A lower bound from overlapping impurity models for a 12-site piece of the triangular lattice in the Hubbard model

The sites, with one orbital each, lie on a triangular grid:

 1   2   3       4   5   6
   7   8   9  10      11
                12

The 16 nearest-neighbour bonds are 1–2–3, 4–5–6, 7–8–9–10, 1–7, 2–7, 2–8, 3–8, 3–9, 4–10, 5–11, 6–11 and 10–12. The Hamiltonian is H = −t Σ hᵢⱼ + U Σ nᵢ↑nᵢ↓, where hᵢⱼ = Σσ (c†ᵢσ cⱼσ + h.c.) hops along a bond. Here t = 1 and U = 1, so energies are in units of t.

We bound E₀, the lowest energy of this finite lattice model with 14 electrons, by writing H as small impurity models plus free electrons.

Bounds are rounded outwards (lower ones down, upper ones up). Gaps and their percentages come from the printed numbers.

The one-electron levels are −3.218, −2.249, −1.722, −1.026, −0.191, 0.390, 0.483, 1, 1.161, 1.582, 1.670 and 2.123, so 14 free electrons close a shell below a gap of 0.517. The best determinant found gives −10.824 and a Lanczos vector of spin 0 over 627,264 determinants gives E₀ ≤ −11.015. The difference, 0.191, serves as the correlation energy.

Let P be the spin-summed density matrix of free electrons at a temperature τ. For τ = 0.1, the best of seven tried for single sites, the chemical potential is 0.75 and the occupations, each rounded from its full value, are over 1.99 (×5), 1.95, 1.87, 0.15, 0.03 and under 0.01 (×3). In P, site i is tied to just one other orbital, its bath fᵢ ∝ Σ Pᵢⱼcⱼ over j ≠ i. Since n↑n↓ = 0.5(n − 1)² + 0.5(n − 1), we take from H, for each site, the two-orbital piece 0.5(nᵢ − 1)² − vΣσ(c†ᵢσfᵢσ + h.c.) + a(nᵢ − 1) + b(Σσ f†ᵢσfᵢσ − 1), with fᵢ normalized. What remains has no interaction, and the lowest energies of all the parts add up to a lower bound, although the fᵢ overlap. A piece's lowest energy is taken over all electron numbers. Below, fᵢ is row i of 100P, rounded and without its smallest entries, for the first of the equivalent sites; v, a and b are tuned; and the slack is the piece's mean in the symmetry-averaged trial state less its bound.

sites | fᵢ ∝ | v | a | b | energy ≥ | slack
1 | 51c₂ − 48c₈ + 35c₇ + 21c₁₀ − 20c₁₂ − 12c₅ + 10c₉ − 7c₃ + 7c₆ + 7c₁₁ − 6c₄ | 0.15 | −0.21 | 0.16 | −0.1854 | 0.032
2 | 66c₃ + 51c₁ − 29c₉ + 23c₇ + 21c₈ + 21c₁₂ − 17c₁₀ + 9c₄ + 8c₅ − 6c₆ − 6c₁₁ | 0.27 | −0.07 | 0.03 | −0.3486 | 0.035
3 | 66c₂ − 53c₇ + 31c₉ + 26c₈ − 12c₁₀ − 7c₁ + 6c₅ + 3c₁₂ | 0.24 | −0.01 | 0.23 | −0.3113 | 0.029
4 | 68c₅ + 44c₁₀ − 26c₆ − 26c₁₁ − 20c₁₂ − 13c₉ + 9c₂ − 6c₁ | 0.3 | −0.02 | 0.36 | −0.4526 | 0.020
5 | 68c₄ + 46c₆ + 46c₁₁ − 19c₉ − 13c₁₂ − 12c₁ + 8c₂ + 6c₃ + 5c₈ | 0.52 | −0.48 | −0.49 | −0.8197 | 0.013
6, 11 | 73c₁₁ + 46c₅ − 26c₄ + 11c₉ + 9c₁₂ + 7c₁ − 6c₂ − 4c₁₀ | 0.36 | −0.28 | −0.33 | −0.5130 | 0.032
7 | 67c₈ − 53c₃ + 35c₁ + 23c₂ − 6c₉ | 0.27 | −0.4 | −0.12 | −0.3726 | 0.020
8 | 67c₇ − 48c₁ + 34c₉ + 26c₃ + 21c₂ − 9c₁₀ + 5c₅ | 0.28 | 0 | 0.31 | −0.3974 | 0.031
9 | 60c₁₀ + 34c₈ − 33c₁₂ + 31c₃ − 29c₂ − 19c₅ − 13c₄ + 11c₆ + 11c₁₁ + 10c₁ − 6c₇ | 0.31 | 0.01 | 0.36 | −0.4612 | 0.026
10 | 60c₉ + 57c₁₂ + 44c₄ + 21c₁ − 17c₂ − 12c₃ − 9c₈ − 4c₆ − 4c₁₁ | 0.39 | −0.51 | −0.31 | −0.5822 | 0.020
12 | 57c₁₀ − 33c₉ + 21c₂ − 20c₁ − 20c₄ − 13c₅ + 9c₆ + 9c₁₁ + 3c₃ | 0.14 | −0.56 | −0.08 | −0.2104 | 0.021

The 12 pieces add up to at least −5.1674. H's one-body matrix less theirs has eigenvalues e = −2.7706, −1.0693, −0.6396, −0.0803, 0.6069, 0.9161, 0.9183, 0.9195, 0.9221, 0.9256, 0.9766 and 1.3946, and the remainder is Σ e(n − 1) over those orbitals, plus (U/2)(14 − 12) = 1. With 14 electrons Σ e(n − 1) is at least −7.257, so E₀ ≥ 1 − 7.257 − 5.1674 = −11.4244. The 12 pieces' slacks add up to 0.311, which is 76% of the 0.4094 between this and the upper bound. The pieces take so much hopping that the gap at the Fermi level shrinks from 0.517 to almost nothing in the remainder.

With P unrounded, τ sets how far the baths reach. A piece can also be a bond with its baths (orthogonalized to it and each other), any one-body terms and tuned shares of U. Each bound is found and verified in about 0.3 s for sites and 1.9 s for bonds, and gaps are shares of the correlation energy.

τ | neighbours' share of Σ Pᵢⱼ², i ≠ j | E₀ ≥ from 12 sites | gap | E₀ ≥ from 16 bonds | gap
0.1 | 76% | −11.393 | 198% | −11.147 | 69%
0.2 | 80% | −11.466 | 236% | −11.164 | 78%
0.3 | 84% | −11.537 | 273% | −11.179 | 86%
0.5 | 90% | −11.537 | 273% | −11.200 | 97%
0.7 | 94% | −11.532 | 271% | −11.215 | 105%
1 | 97% | −11.527 | 268% | −11.233 | 114%
2 | 99% | −11.531 | 270% | −11.260 | 128%

Without baths, the bounds and gaps are −12.872 (972%) for sites, −12.317 (682%) for bonds, −11.689 (353%) for triples and −11.353 (177%) for connected sets of four. At best, −11.147 ≤ E₀ ≤ −11.015. At other U, the best of those temperatures give:

U | best determinant | E₀ ≤ | τ | E₀ ≥ from sites | gap | τ | E₀ ≥ from bonds | gap
0.5 | −12.9400 | −12.9870 | 0.1 | −13.0886 | 216% | 0.1 | −13.0199 | 70%
2 | −6.742 | −7.404 | 1 | −8.461 | 160% | 0.7 | −7.912 | 77%
4 | −0.227 | −1.461 | 1 | −3.217 | 142% | 1 | −2.329 | 70%
8 | 9.600 | 8.348 | 1 | 5.725 | 210% | 2 | 7.053 | 103%